19 free fermions in a heptomino

· A · B C
D E F G ·

A to G are unit squares. Spinless fermions fill the lowest 19 levels λₙ of the continuum −∇² in their union, which has hard walls. Bound each level and the total energy. How sharp is Yang's inequality?

Bounds are rounded outwards (lower ones down, upper ones up). Gaps and percentages come from the printed bounds.

With area 7, the Li–Yau bound on the sum is 2π×19²/7 ≥ 324.0. Cutting the region into rectangles, and freeing each side that isn't entirely wall, lowers every level. A rectangle's levels are π² times the sum of (half-waves/length)² along x and y:

piece | size | hard on | levels/π²
A | 1×1 | left, right, top | 1 + (1/2)² = 5/4; 1 + (3/2)² = 13/4; too high: 2² + (1/2)² = 17/4
BC | 2×1 | left, right, top | (1/2)² + (1/2)² = 1/2; 1 + (1/2)² = 5/4; (1/2)² + (3/2)² = 5/2; (3/2)² + (1/2)² = 5/2; 1 + (3/2)² = 13/4; too high: 2² + (1/2)² = 17/4
D | 1×1 | left, bottom, top | (1/2)² + 1 = 5/4; (3/2)² + 1 = 13/4; too high: (1/2)² + 2² = 17/4
EFG | 3×1 | right, bottom | (1/6)² + (1/2)² = 5/18; (1/2)² + (1/2)² = 1/2; (5/6)² + (1/2)² = 17/18; (7/6)² + (1/2)² = 29/18; (1/6)² + (3/2)² = 41/18; (1/2)² + (3/2)² = 5/2; (3/2)² + (1/2)² = 5/2; (5/6)² + (3/2)² = 53/18; (7/6)² + (3/2)² = 65/18; (11/6)² + (1/2)² = 65/18; too high: (3/2)² + (3/2)² = 9/2

Hard partitions raise every level:

piece | size | levels/π²
A | 1×1 | 1 + 1 = 2; 1 + 2² = 5; 2² + 1 = 5; too high: 2² + 2² = 8
BC | 2×1 | (1/2)² + 1 = 5/4; 1 + 1 = 2; (3/2)² + 1 = 13/4; (1/2)² + 2² = 17/4; 1 + 2² = 5; 2² + 1 = 5; too high: (3/2)² + 2² = 25/4
DEFG | 4×1 | (1/4)² + 1 = 17/16; (1/2)² + 1 = 5/4; (3/4)² + 1 = 25/16; 1 + 1 = 2; (5/4)² + 1 = 41/16; (3/2)² + 1 = 13/4; (1/4)² + 2² = 65/16; (7/4)² + 1 = 65/16; (1/2)² + 2² = 17/4; (3/4)² + 2² = 73/16; 1 + 2² = 5; 2² + 1 = 5; too high: (5/4)² + 2² = 89/16

Crouzeix–Raviart levels μₙ on triangles of diameter at most h give 1/λₙ ≤ 1/μₙ + (0.1893h)² (Liu). This proves λ₂₂ ≥ 51.3, which lets the Lehmann–Goerisch method turn 21 piecewise polynomial Ritz functions into lower bounds. Level by level, there are four lower bounds and two upper ones:

n | ≥ cut | ≥ enclosing 5×2 box | ≥ Liu | ≥ Lehmann | ≤ Ritz | ≤ partitioned
1 | 2.74 | 2.86 | 7.92 | 8.0225 | 8.0226 | 10.49
2 | 4.93 | 4.04 | 8.63 | 8.7389 | 8.7391 | 12.34
3 | 4.93 | 6.02 | 11.66 | 11.7525 | 11.7526 | 12.34
4 | 9.32 | 8.78 | 14.13 | 14.2395 | 14.2396 | 15.43
5 | 12.33 | 10.26 | 15.30 | 15.4005 | 15.4006 | 19.74
6 | 12.33 | 11.44 | 17.73 | 17.8523 | 17.8524 | 19.74
7 | 12.33 | 12.33 | 19.60 | 19.7392 | 19.7393 | 19.74
8 | 15.90 | 13.42 | 23.62 | 23.8691 | 23.8693 | 25.30
9 | 22.48 | 16.18 | 28.13 | 28.4866 | 28.4869 | 32.08
10 | 24.67 | 16.67 | 28.77 | 29.1771 | 29.1774 | 32.08
11 | 24.67 | 19.73 | 30.16 | 30.6534 | 30.6538 | 40.10
12 | 24.67 | 21.81 | 32.22 | 32.7167 | 32.7172 | 40.10
13 | 24.67 | 22.60 | 37.20 | 37.9517 | 37.9533 | 41.95
14 | 29.06 | 23.78 | 39.03 | 39.9573 | 39.9596 | 41.95
15 | 32.07 | 24.08 | 39.98 | 40.7307 | 40.7333 | 45.04
16 | 32.07 | 25.75 | 42.27 | 43.1072 | 43.1106 | 49.35
17 | 32.07 | 27.73 | 44.21 | 45.0928 | 45.0984 | 49.35
18 | 35.64 | 28.52 | 45.96 | 46.8631 | 46.8743 | 49.35
19 | 35.64 | 29.21 | 46.32 | 47.2253 | 47.2389 | 49.35

Below, bracketing sums the cut and partitioned columns, and the finer Liu row and the last row sum theirs. The other rows are separate runs. Rows with a polynomial degree use Lehmann–Goerisch and Ritz, on meshes that are plain or graded towards the re-entrant corners. Liu's totals are compared with the last upper bound.

method | size | total ≥ | total ≤ | gap/upper | time
bracketing | 4 and 3 pieces | 392 | 606 | 35% | –
Liu, h = 0.35 | 304 edges | 436.2 | – | 19% | 90 ms
Liu, h = 0.088 | 5248 edges | 532.8 | – | 1.6% | 1.1 s
degree 2 | 81 functions | no bound, as Ritz value 21 is 57.32 | 587.6 | – | 10 ms
degree 3 | 205 functions | 489 | 548 | 11% | 40 ms
degree 3, graded | 613 functions | 511 | 545 | 6.2% | 0.1 s
degree 5, graded | 2941 functions | 541.576 | 541.620 | 0.0081% | 0.4 s

In the plane, Yang's second inequality limits each level to three times the mean of those before it. For n = 2 to 19, the Ritz values make that at most 24.1, 25.2, 28.6, 32.1, 34.9, 38.1, 41.1, 44.9, 49.4, 53.2, 56.8, 60.2, 64.3, 68.3, 71.9, 75.5, 79.0, 82.4. It comes closest at n = 9, where Lehmann's bound is 63% of the limit.